The lowest [3,1]S° level of four electrons on a many-valley donor of charge 10: Temple's bound with correlated Gaussians

In an isotropic effective-mass model, four electrons with spin and valley labels are bound to a fixed charge Z = 10. In the continuum and in effective hartree, H = Σᵢ(pᵢ²/2 − 10/rᵢ) + Σᵢ<ⱼ 1/rᵢⱼ. The sector [3,1]S° has an orbital function of Young symmetry [3,1] (three electrons can share an orbital, but not four), L = 0 and odd parity, with multiplets at E₁ ≤ E₂ ≤ …. Enclose E₁.

Bounds and ranges are rounded outwards (lower ends down, upper ends up), with c, η and U − E₁ rounded up, and ρ − U down. The tables' gaps and shares come from the printed numbers.

Without repulsion [3,1]S° begins with 1s2p²3p at −80.56; 1s2p²4p at −78.125. With hydrogenic orbitals of charge ζ, the repulsion in 1s2p²3p [3,1]S° is, in Slater integrals, 2F⁰(1s,2p) + G¹(1s,2p)/3 + F⁰(1s,3p) + G¹(1s,3p)/3 + F⁰(2p,2p) − F²(2p,2p)/5 + 2F⁰(2p,3p) − 2F²(2p,3p)/5 − G⁰(2p,3p) + G²(2p,3p)/5 ≈ (118/243 + 112/6561 + 1783/16384 + 297/65536 + 93/512 − 9/512 + 0.18789 − 4044/390625 − 0.009909 + 0.002265)ζ ≤ 0.9500ζ. So E₁ ≤ (29/36)(ζ² − 20ζ) + 0.9500ζ, or −71.335 at ζ = 9.41. Temple's inequality needs a proved ρ ≤ E₂ above the trial energy U, and −78.125 falls 6.8 short of this one. Bazley's inequality 1/r₁₂ ≥ P(P r₁₂ P)⁻¹P gives solvable Hamiltonians below H, where P projects on pairs from a set of hydrogenic and compact Slater-type orbitals. All omitted orbitals of each l are lowered to the first of them (marked ≥) and feel no repulsion, so the lowest state that uses one is infinitely degenerate, and caps every bound.
orbitals | states | cap (core + omitted orbitals) | E₁ ≥ | E₂ ≥
no repulsion | – | – | −80.56 | −78.125
1s, 2p–4p | 9 | [1,1]P° + ≥3d, ≥3d at −71.68 | −72.73 | −71.68
1s, 2p–5p, 3d + 2 compact | 240 | [2,1]Pᵉ + ≥6p at −70.54 | −72.30 | −70.86
1s, 2p–5p, 3d + 9 compact | 2866 | [2,1]Pᵉ + ≥6p at −70.28 | −71.97 | −70.57
1s, 2p–5p, 3d + 25 compact | 54188 | [2,1]Pᵉ + ≥6p at −70.24 | −71.91 | −70.51
We take ρ = −70.51.

Let ψ be a normalized sum of Gaussians exp(−Σ aᵢⱼ rᵢ·rⱼ) times u·(v × w), with u, v and w linear in the rᵢ, projected on [3,1]S°. Put U = ⟨H⟩, R = (H − U)ψ and σ = ‖R‖. No spectrum lies between E₁ and ρ, so ⟨(H − E₁)(H − ρ)⟩ ≥ 0, which is Temple's E₁ ≥ U − σ²/(ρ − U). Gaussians lack cusps, so it can pay to discount R at high momenta. Inserting a weight 1/(H + c) > 0 replaces σ² by (ρ + c)⟨R,(H + c)⁻¹R⟩. Split H into kinetic and potential energy, T + V. In this sector H ≥ −71.91, so a dilation gives 0.88T + V ≥ −71.91/0.88. Hence H + c ≥ 0.12(T + 40) for c = 86.6 ≥ 0.12 × 40 + 71.91/0.88. As (ρ + c)/0.12 ≤ 135, the weighted bound is E₁ ≥ U − 135η/(ρ − U), for any η ≥ ⟨R,(T + 40)⁻¹R⟩. In ball arithmetic, with gaps relative to a binding energy of about 3.06:
Gaussians | U | ρ − U | σ² | Temple | η | weighted | its gap | seconds
1 | −63.25 | not positive | 2870 | no bound | 5.80 | no bound | – | 0.06
8 | −71.508 | 0.998 | 1350 | −1425 | 0.226 | −102.1 | 1000% | 0.9
30 | −71.832 | 1.32 | 480 | −436 | 0.0182 | −73.70 | 61% | 6.0
80 | −71.8568 | 1.34 | 181 | −207 | 0.00227 | −72.086 | 7.5% | 28
200 | −71.85930 | 1.34 | 71.0 | −124.9 | 2.15×10⁻⁴ | −71.8810 | 0.71% | 160
450 | −71.859517 | 1.34 | 20.8 | −87.4 | 2.46×10⁻⁵ | −71.86200 | 0.081% | 810

To get η, use 1/(T + 40) ≤ 2.61 Σ t·exp(−tT) over t = 0.01, 0.001, …. For three of the bases, here is ⟨R,exp(−tT)R⟩ with its rounded share of the sum. At all smaller t it's replaced by σ².
t | eight Gaussians | 80 Gaussians | 450 Gaussians
0.01 | 2.94 (34%) | 0.0228 (26%) | 2.69×10⁻⁴ (29%)
0.001 | 32.0 (37%) | 0.311 (36%) | 0.00340 (36%)
10⁻⁴ | 167 (19%) | 1.95 (22%) | 0.0187 (20%)
10⁻⁵ | 686 (7.9%) | 8.11 (9.3%) | 0.0780 (8.3%)
10⁻⁶ | – | 32.5 (3.7%) | 0.307 (3.3%)
10⁻⁷ | – | – | 1.14 (1.2%)
the rest | 1350 (1.7%) | 181 (2.3%) | 20.8 (2.5%)

The last bound loses 135 × 2.46×10⁻⁵/1.34 = 0.00248, where Temple's loses 20.8/1.34 = 15.5. Down the ladder the residual's effective kinetic energy σ²/η runs 490, 6000, 26000, 80000, 330000, 850000, against ⟨T⟩ ≈ 71.9. The earlier U lie 1.5, 1.6, 1.5, 1.2 and 1.0 times their η above the last U, whereas the bound has to allow for an error of 101η. The weighted bound first beats the comparison's −71.91 at 200 Gaussians. With ρ = −78.125 there would be no bound. Choosing the share of T and c afresh, the last gap would be 0.55% with ρ = −71.68, 0.11% with ρ = −70.86, 0.084% with ρ = −70.57 and 0.078% if ρ reached −70.46, a separate upper bound on E₂.

Thus −71.86200 ≤ E₁ ≤ −71.859517, with the lower bound from the weighted column at 450 Gaussians. Only a core of unnatural parity couples with a free electron to S°. The [3,1]S° continuum starts at the lowest [2,1]Pᵉ level of three electrons, which a separate calculation puts in [−68.8046, −68.8043]. So E₁ is bound by 3.0549 to 3.0577. By Eckart, at most (U − E₁)/(ρ − E₁) ≤ 0.00249/1.35 ≤ 0.0019 of ψ's weight is in other levels. Uncertified, ψ has ⟨rᵢ⟩ = 0.7310, ⟨rᵢⱼ⟩ = 1.192, ⟨1/rᵢ⟩ = 3.7903 and ⟨1/rᵢⱼ⟩ = 1.316, so ⟨V⟩ = −40 × 3.7903 + 6 × 1.316 ≈ −143.7.

The same method at other charges:
Z | ρ without repulsion | ρ with Bazley's | Gaussians | U | η | weighted
4 | −12.5 | −9.8564 | 450 | −9.891956 | 1.72×10⁻⁵ | −9.89942
6 | −28.125 | −23.818 | 450 | −24.102994 | 1.99×10⁻⁵ | −24.10537
18 | −253.125 | −238.90 | 450 | −244.704731 | 4.42×10⁻⁵ | −244.70754